Two atoms in a one-dimensional trap with a point barrier

Atoms A and B of masses 2 and 1 move on a continuous line, each in a harmonic trap with ħ = ω = 1, at whose centre sits a fixed point barrier C. Pairs repel by gδ(x − x′), with g(AB) = 10, g(AC) = 1 and g(BC) = 5. E is the second level of even parity.

Bounds are rounded outwards (lower ones down, upper ones up). Gaps come from the printed numbers.

In mass-scaled coordinates this is a plane oscillator, where a pair of reduced mass μ makes a δ line of strength γ = g√μ: 10√(2/3) = 8.1650 for AB, 1√2 = 1.4142 for AC and 5√1 = 5.0000 for BC. Each ordering fills a wedge of angle φ, with cos²φ = (2/3) × 2/2² = 1/3 (54.736°) for BAC, cos²φ = (2/3) × 1/1² = 2/3 (35.264°) for ABC and φ = 90° for ACB. Free levels are 1, 3, 3, 3, 5, 5, 5, 5, …, and hard cores on all three pairs give 1 + 180°/54.736° in BAC, so 3 ≤ E ≤ 4.289.

In the free states with (2, 0), (1, 1) and (0, 2) quanta along and across AB, √π V = 8.1650 × [[1, 0, 0], [0, 0, 0], [0, 0, 1/2]] + 1.4142 × [[1/3, 0, 1/3], [0, 2/3, 1/3], [1/3, 1/3, 1/2]] + 5.0000 × [[1/2, −1/3, 1/3], [−1/3, 2/3, 0], [1/3, 0, 1/3]] ≈ [[11.136, −1.667, 2.138], [−1.667, 4.276, 0.471], [2.138, 0.471, 6.456]], with eigenvalues 3.531, 6.125 and 12.212, so first order estimates 3 + 3.531/√π = 4.992, beyond even the hard-core value.

Weinstein weakens each line by letting it act on only n Hermite modes. With G their free resolvent, each negative eigenvalue of 1/γ + G(ε) is a level lifted above ε. Take ε = 3.14 and the mode exp(−x²/2), which leaves 2.64 for the motion across. On one line G = Γ(−1.07)/2Γ(−0.57) = −1.9308. Between lines √π G = Σⱼ C(2j, j) 4⁻ʲ cos²ʲφ/(2j + 1 − ε):
AB and AC: −1/2.14 − (1/6)/0.14 + (1/24)/1.86 + (5/432)/3.86 + (35/10368)/5.86 + …, so the whole series gives G = −0.9205
AB and BC: −1/2.14 − (1/3)/0.14 + (1/6)/1.86 + (5/54)/3.86 + (35/648)/5.86 + …, so G = −1.5329
AC and BC: −1/2.14, so G = −0.2636.
On AB, AC and BC, 1/γ + G = [[0.1225 − 1.9308, −0.9205, −1.5329], [−0.9205, 0.7071 − 1.9308, −0.2636], [−1.5329, −0.2636, 0.2000 − 1.9308]], with eigenvalues −3.61, −1.13 and −0.026. Of four free levels under 3.14, one can stay, so E ≥ 3.14. At 3.19, [[−1.268, −0.737, −1.172], [−0.737, −0.683, −0.258], [−1.172, −0.258, −1.190]] lifts two of four, too few.

Rayleigh–Ritz with polynomials in each wedge's polar coordinates gives upper bounds. Gaps are relative to the shift from 3, about 0.671.
n | trial functions | lower | upper | gap | time
1 | hard cores | 3.14 | 4.29 | 171% | 90 ms
2 | 19 | 3.669 | 3.721 | 7.7% | 0.10 s
4 | 61 | 3.67081 | 3.67106 | 0.037% | 0.19 s
8 | 127 | 3.670943 | 3.670996 | 0.0079% | 0.33 s
16 | 271 | 3.670977 | 3.670995 | 0.0027% | 0.71 s
32 | 433 | 3.6709887 | 3.6709944 | 0.00085% | 1.7 s
So 3.6709887 ≤ E ≤ 3.6709944. Eight modes give 3.000 without AB (whose trial ⟨V⟩ is 0.072), 3.388 without AC (whose trial ⟨V⟩ is 0.222) and 3.423 without BC (whose trial ⟨V⟩ is 0.019).

The same methods enclose the other low levels of this symmetry.
level | free | bounds (lower at n = 8) | all cores hard
lowest | 1 | [2.5715, 2.5727] | 1 + 180°/90.000° ≈ 3.000 in ACB
third | 3 | [4.4985, 4.5019] | 3 + 180°/90.000° ≈ 5.000 in ACB
fourth | 3 | [4.612768, 4.612793] | 1 + 360°/90.000° ≈ 5.000 in ACB
fifth | 5 | [5.558020, 5.558022] | 1 + 180°/35.264° ≈ 6.104 in ABC
sixth | 5 | [5.62637, 5.62652] | 3 + 180°/54.736° ≈ 6.289 in BAC

Scaling all couplings:
g(AB), g(AC), g(BC) | lower at n = 16 | upper
1, 0.1, 0.5 | 3.1595278 | 3.1595282
5, 0.5, 2.5 | 3.4712880 | 3.4712957
20, 2, 10 | 3.890116 | 3.890133
100, 10, 50 | 4.1982370 | 4.1982378